Two protons and nine neutrons in the 0h11/2 shell with a Gaussian force: bounds on the lowest I = 1/2, T = 7/2 level

Two protons and nine neutrons occupy one j = 11/2 orbit, a finite basis of 24 states. In MeV,
H = −2 n₀ − 1.59 n₁ − 1.69 n₂ − 1.55 n₃ − 1.21 n₄ − 1.48 n₅ − 0.81 n₆ − 1.49 n₇ − 0.52 n₈ − 1.75 n₉ − 0.28 n₁₀ − 3.12 n₁₁,
where n_J counts the pairs of angular momentum J = 0, …, 11 (isospin 1 for even J, 0 for odd). The pair energies come, scaled and rounded, from an attraction ∝ exp(−r²/μ²) that acts only in even partial waves, with μ = 2 in units of the oscillator length. Bound E, the lowest of the twelve levels with total spin I = 1/2 and isospin T = 7/2.

Bounds are rounded outwards (lower ones down, upper ones up), and the certificate's collected terms down. Gaps and percentages come from the printed numbers.

⟨H⟩ depends only on the mean n_J ≥ 0, so minimizing it under any conditions that every state obeys bounds E from below. There are 11·10/2 = 55 pairs, so E ≥ 55·(−3.12) = −171.6. Written as a sum over pairs, T² fixes Y = n₀ + n₂ + n₄ + n₆ + n₈ + n₁₀ at T(T + 1)/2 + 3·11·9/8 = 45. Likewise I² fixes X = 2 n₁ + 6 n₂ + 12 n₃ + 20 n₄ + 30 n₅ + 42 n₆ + 56 n₇ + 72 n₈ + 90 n₉ + 110 n₁₀ + 132 n₁₁ at I(I + 1) + 11·9·j(j + 1) = 3/4 + 14157/4 = 3540. These sum rules give −86.49, at n₀ = 273/11, n₁₀ = 222/11 and n₁₁ = 10.

The square of the rank-k multipole operator (k = 2, …, 11) can't be negative. Recoupled into pairs, it is G_k = 11 + 2 Σ R_k(J) n_J ≥ 0, with R_k(J) = −12(−1)^J{11/2 11/2 J; 11/2 11/2 k} (a 6j symbol). The isovector one (k ≥ 1) is G′_k = 33 + 2 (Σ_(J even) − 3 Σ_(J odd)) R_k(J) n_J ≥ 0. The SO(5) quasi-spin Casimir gives n₀ = [(11 − v)(19 − v)/4 + t(t + 1) − 63/4]/12 at seniority v and reduced isospin t. State counting allows (v, t) = (3, 1/2), (5, 5/2), (5, 3/2) and (5, 1/2), with n₀ = 17/12, 7/6, 3/4 and 1/2, so 1/2 ≤ n₀ ≤ 17/12.

Of these 23 inequalities the minimum violates twelve. Each step imposes the violated one that raises the bound most. Only the closest runners-up are named, and bounds come from the unrounded minima.
1. G₁₁ = 11 − (1352078 n₀ − 1144066 n₁ + 817190 n₂ − 490314 n₃ + 245157 n₄ − 100947 n₅ + 33649 n₆ − 8855 n₇ + 1771 n₈ − 253 n₉ + 23 n₁₀ − n₁₁)/676039 is −38.6 there. Imposing G₁₁ ≥ 0 gives E ≥ −72.01, at n₄ ≈ 30.33, n₆ ≈ 0.00216, n₁₀ ≈ 14.67 and n₁₁ = 10. In its place, G′₃ (which was −56) would give −74.48, G′₁ (which was −46) would give −75.31 and G₃ (which was −49) would give −75.99.
2. G′₁ = 33 − (286 n₀ − 834 n₁ + 262 n₂ − 714 n₃ + 206 n₄ − 498 n₅ + 118 n₆ − 186 n₇ − 2 n₈ + 222 n₉ − 154 n₁₀ + 726 n₁₁)/143 is −45.7 there. Imposing G′₁ ≥ 0 gives E ≥ −65.95, at n₁ ≈ 3.14, n₂ ≈ 8.81, n₄ ≈ 15.62, n₁₀ ≈ 20.57 and n₁₁ ≈ 6.86. In its place, G₁₀ (which was −18) would give −70.13, G₄ (which was −26) would give −70.86 and G′₄ (which was −18) would give −71.20.
3. G₃ = 11 − (6006 n₀ + 4998 n₁ + 3198 n₂ + 1006 n₃ − 1058 n₄ − 2450 n₅ − 2730 n₆ − 1722 n₇ + 294 n₈ + 2358 n₉ + 2574 n₁₀ − 2178 n₁₁)/3003 is −10.8 there. Imposing G₃ ≥ 0 gives E ≥ −64.06, at n₀ ≈ 2.72, n₁ ≈ 0.128, n₃ ≈ 3.26, n₄ ≈ 22.48, n₁₀ ≈ 19.81 and n₁₁ ≈ 6.61. In its place, G′₄ (which was −16) would give −65.21.
4. Imposing n₀ ≤ 17/12 gives E ≥ −64.03, at n₀ = 17/12, n₂ ≈ 2.64, n₃ ≈ 3.40, n₄ ≈ 20.43, n₆ ≈ 0.784, n₁₀ ≈ 19.74 and n₁₁ ≈ 6.60. In its place, G₇ (which was −7.3) would give −64.04.
5. G₄ = 11 + (6006 n₀ + 4326 n₁ + 1614 n₂ − 1058 n₃ − 2593 n₄ − 2345 n₅ − 525 n₆ + 1659 n₇ + 2373 n₈ + 333 n₉ − 2871 n₁₀ + 1089 n₁₁)/3003 is −20.2 there. Imposing G₄ ≥ 0 gives E ≥ −63.95, at n₀ = 17/12, n₁ ≈ 1.68, n₂ ≈ 8.27, n₃ ≈ 1.58, n₄ ≈ 4.06, n₆ ≈ 13.83, n₁₀ ≈ 17.42 and n₁₁ ≈ 6.74. In its place, G₁₀ (which was −3.3) would give −64.00.
6. G₅ = 11 − (14586 n₀ + 8466 n₁ − 102 n₂ − 5950 n₃ − 5695 n₄ − 307 n₅ + 4953 n₆ + 4269 n₇ − 2445 n₈ − 5625 n₉ + 4851 n₁₀ − 1089 n₁₁)/7293 is −9.18 there. Imposing G₅ ≥ 0 gives E ≥ −63.63, at n₁ ≈ 0.944, n₂ ≈ 9.89, n₃ ≈ 2.38, n₄ ≈ 5.05, n₆ ≈ 10.53, n₈ ≈ 3.21, n₁₀ ≈ 16.31 and n₁₁ ≈ 6.68.
7. Imposing n₀ ≥ 1/2 gives E ≥ −63.62, at n₀ = 1/2, n₁ ≈ 0.971, n₂ ≈ 8.84, n₃ ≈ 2.35, n₄ ≈ 5.92, n₆ ≈ 10.08, n₈ ≈ 3.39, n₁₀ ≈ 16.27 and n₁₁ ≈ 6.68. In its place, G₈ (which was −2.7) would give −63.62.
Now all 23 hold, and n₀ ≤ 17/12 is no longer tight. For a certificate, subtract the conditions with rounded multipliers, collect terms, and give all 55 pairs the lowest coefficient:
H ≥ H − 0.065068 G₁₁ − 0.24856 G′₁ − 0.19446 G₃ − 0.046903 G₄ − 0.037095 G₅ − 0.0094003 (n₀ − 1/2) − 1.8505 (Y − 45) − 0.0063761 (X − 3540)
≥ 93.8673 − 2.8634 n₀ − 2.8634 n₁ − 2.8634 n₂ − 2.8634 n₃ − 2.8634 n₄ − 2.6702 n₅ − 2.8634 n₆ − 2.2870 n₇ − 2.8634 n₈ − 1.8192 n₉ − 2.8634 n₁₀ − 2.8634 n₁₁
≥ 93.8673 − 55·2.8634 ≥ −63.62.
Leaving out one group at a time, the linear program falls to −69.63 without the G′_k, to −67.23 without the odd-rank G_k, to −64.00 without the even-rank G_k and by just 0.0003 (before rounding) without seniority.

Trial states in this sector bound E from above. One of greatest G₂, with n_J ≈ 0.69, 0.50, 4.61, 1.12, 7.38, 1.65, 8.26, 1.49, 10.34, 1.75, 13.71, 3.49, gives E ≤ −55.15. The best I = 1/2, T = 7/2 vector in 783 determinants (0.4 s), with n_J ≈ 0.68, 0.51, 4.56, 1.11, 7.28, 1.52, 8.50, 1.68, 10.48, 1.58, 13.51, 3.58, gives E ≤ −55.24. The best vector's excess of 8.38 MeV over −63.62 comes from the certificate's terms (multiplier times value in the unrounded state), led by 0.24856·15.9 for G′₁ (47%), 1.0442·1.58 for n₉ (20%), 0.5764·1.68 for n₇ (12%), 0.19446·4.81 for G₃ (11%) and 0.1932·1.52 for n₅ (4%).

For O of the form a†a†a† (T1) or a†a†a (T2), the three-body terms of O†O + OO† ≥ 0 cancel, which leaves 61 matrix conditions on the n_J, of size ≤ 12. Step 7 violates 29, above all T2 at rank 5/2 and isospin 1/2. That one implies 3 n₀ + 10 n₂ + 13 n₃ + 5 n₄ + 7 n₅ + 2 n₆ + 10 n₇ + 56 n₈ + 20 n₉ − 47 n₁₀ + 22 n₁₁ ≥ 0, where step 7 has −258, and this cut alone gives −63.31. With all 61, a minimum (uncertified) has n_J ≈ 1.33, 0.65, 5.69, 1.58, 6.83, 1.16, 8.02, 0.74, 8.74, 1.25, 14.40, 4.63.
conditions | E ≥ | gap | time
sum rules | −86.49 | 1021% | <1 ms
linear program | −63.62 | 274% | 7 ms
+ T1 | −61.54 | 206% | 40 ms
+ T2 | −58.51 | 107% | 0.1 s
Gaps to the upper bound are shares of the 3.06 MeV of binding below −52.18, the mean energy of all T = 7/2 states. So −58.51 ≤ E ≤ −55.24 MeV, with the lower bound from the T2 row, whose own certificate isn't printed.

Nearby spins have these numbers of levels, two lower bounds and upper bound.
I | levels | linear program | + T1, T2 | E ≤
1/2 | 12 | −63.62 | −58.51 | −55.24
3/2 | 24 | −63.60 | −58.50 | −55.58
5/2 | 34 | −63.57 | −58.47 | −55.82
7/2 | 44 | −63.53 | −58.43 | −55.79
9/2 | 50 | −63.47 | −58.36 | −56.03
11/2 | 56 | −63.40 | −58.28 | −55.86
13/2 | 58 | −63.32 | −58.18 | −55.73
15/2 | 60 | −63.22 | −58.07 | −55.58
The lowest T = 7/2 level lies at or below −56.03. Run on all 24 possible spins, listed or not, the linear program excludes none. Adding T1 and T2 leaves I ≤ 33/2, the least bound among the rest being −55.84 at I = 35/2.